Bounds on ground-state correlations in the t–J–V model on the chain at n = 4/5

Spin-½ electrons move on an infinite one-dimensional lattice, and the operators c are projected so that no site is doubly occupied. The bonds are j–(j+1). Each site has two bonds.

  H = Σ_bonds [−t T_ij + V n_i n_j + J(S_i·S_j − (1/4) n_i n_j)],

with T_ij = Σ_σ (c†_iσ c_jσ + h.c.), n_i = n_i↑ + n_i↓ and S_i the spin at i. Here t = 1, V = 3 and J = 0.2. There are n = 4/5 electrons per site, and e is the ground-state energy per site. What can be proved about ⟨S_0·S_1⟩ and ⟨n_0 n_1⟩ and about other local means, in any ground state averaged over the translations and point symmetries of H?

Bounds and proved ranges are rounded outwards (lower ends down, upper ends up), and a tiny safety margin can shift even round values. Percentages and ratios come from the printed numbers.

Averaging also over spin rotations changes none of the means bounded here. The state's expectation values (moments) have the given density, and obey four more kinds of constraint. Minimizing and maximizing a mean over all symmetric moments that do so is a semidefinite program, whose dual certifies the range.

Positivity: ⟨O†O⟩ ≥ 0 for every O on one bond, and for all linear combinations of the following. Operators are taken from windows: those of radius 0 to 9, counted in bonds, around the sites 0 1 2 3 4 5 hold 6, 8, 10, 12, …, 22 and 24 sites. The largest supplies c_i. That of radius 6 supplies S_i; n_i; c†_i c_j; c_i c_j; ñ_i c_j; S_i c_j; S_i S_j. Here a pair i, j is a bond; ñ_i = n_i − 2/3. Adjoints and all spin components are included. Positivity is also imposed for all O on the sites 0 1 2 3 4. These involve 750 moments and give e ≥ 1.33934.

Energy: a ground state lies below every trial state. Uncorrelated sites, filled at random, have energy 1.888. A Fermi sea with one fixed spin direction on each site (a net spin of 0.40 per site) gives e ≤ 1.44079. Matrix-product states of bond dimension 16, 40 and 100 give e ≤ 1.35034, 1.34954 and 1.34939. So the moments' energy is held below 1.34939.

Stationarity: ⟨[H, O]⟩ = 0 for every number-conserving O. A search among O of low degree gave four independent equations with no new moments, raising the bound to 1.33959.

Stability: the state is a ground state of H − μN for some chemical potential μ, so ⟨O†[H − μN, O]⟩ ≥ 0. This is imposed for linear combinations of one-site operators from the window of radius 6. Since μ is unknown, they have to conserve N. For Hermitian O it is the sum rule ⟨[O, [H, O]]⟩ ≥ 0:
  O = n_0 gives 2⟨T_01⟩ ≥ 0;
  O = Sᶻ_0 gives 0.5⟨T_01⟩ − (4/15)⟨S_0·S_1⟩ ≥ 0.

The table has the proved ranges as constraints are added, and then as some are weakened again.
constraints | ⟨S_0·S_1⟩ | ⟨n_0 n_1⟩ | seconds
single bonds and energy | −0.461 to −0.103 | 0.5999 to 0.6145 | <0.1
positivity and energy | −0.298 to −0.232 | 0.5999 to 0.6050 | 5
+ stationarity | −0.289 to −0.234 | 0.6002 to 0.6036 | 4
+ stability | −0.289 to −0.234 | 0.6002 to 0.6036 | 5
all four, with the mean-field ceiling 1.44079 | −0.301 to 0.151 | 0.5999 to 0.6243 | 4
no energy ceiling | −0.360 to 0.188 | 0.5999 to 0.8001 | 3
no energy ceiling and no stability | −0.360 to 0.201 | 0.5999 to 0.8001 | 3
For ⟨S_0·S_1⟩, stationarity narrows the range by 17%. With no ceiling it is 10 times as wide. For ⟨n_0 n_1⟩, stationarity narrows the range by 33%. With no ceiling it is 59 times as wide.

With all constraints, the proved ranges are these, beside uncertified values.
mean | bonds apart | proved range | best trial state | mean field
⟨T_01⟩ | 1 | 0.364 to 0.378 | 0.370 | 0.374
⟨T_02⟩ | 2 | 0.049 to 0.190 | 0.124 | −0.303
⟨T_03⟩ | 3 | −0.214 to 0.001 | −0.089 | 0.202
⟨T_04⟩ | 4 | −0.231 to 0.124 | −0.058 | −0.094
⟨S_0·S_1⟩ | 1 | −0.289 to −0.234 | −0.271 | 0.151
⟨S_0·S_2⟩ | 2 | −0.080 to 0.044 | −0.005 | 0.154
⟨S_0·S_3⟩ | 3 | −0.119 to 0.105 | 0.023 | 0.157
⟨S_0·S_4⟩ | 4 | −0.286 to 0.129 | −0.051 | 0.159
⟨n_0 n_1⟩ | 1 | 0.6002 to 0.6036 | 0.6012 | 0.6050
⟨n_0 n_2⟩ | 2 | 0.603 to 0.623 | 0.613 | 0.617
⟨n_0 n_3⟩ | 3 | 0.614 to 0.646 | 0.630 | 0.630
⟨n_0 n_4⟩ | 4 | 0.612 to 0.675 | 0.641 | 0.638

The sign of the spin correlation is antiferromagnetic for ⟨S_0·S_1⟩, and left open for ⟨S_0·S_2⟩, ⟨S_0·S_3⟩ and ⟨S_0·S_4⟩. The ranges exclude the mean-field value of 7 of these means. The energy itself is known to 1.8% of the 0.53861 gained over the uncorrelated sites: 1.33959 ≤ e ≤ 1.34939.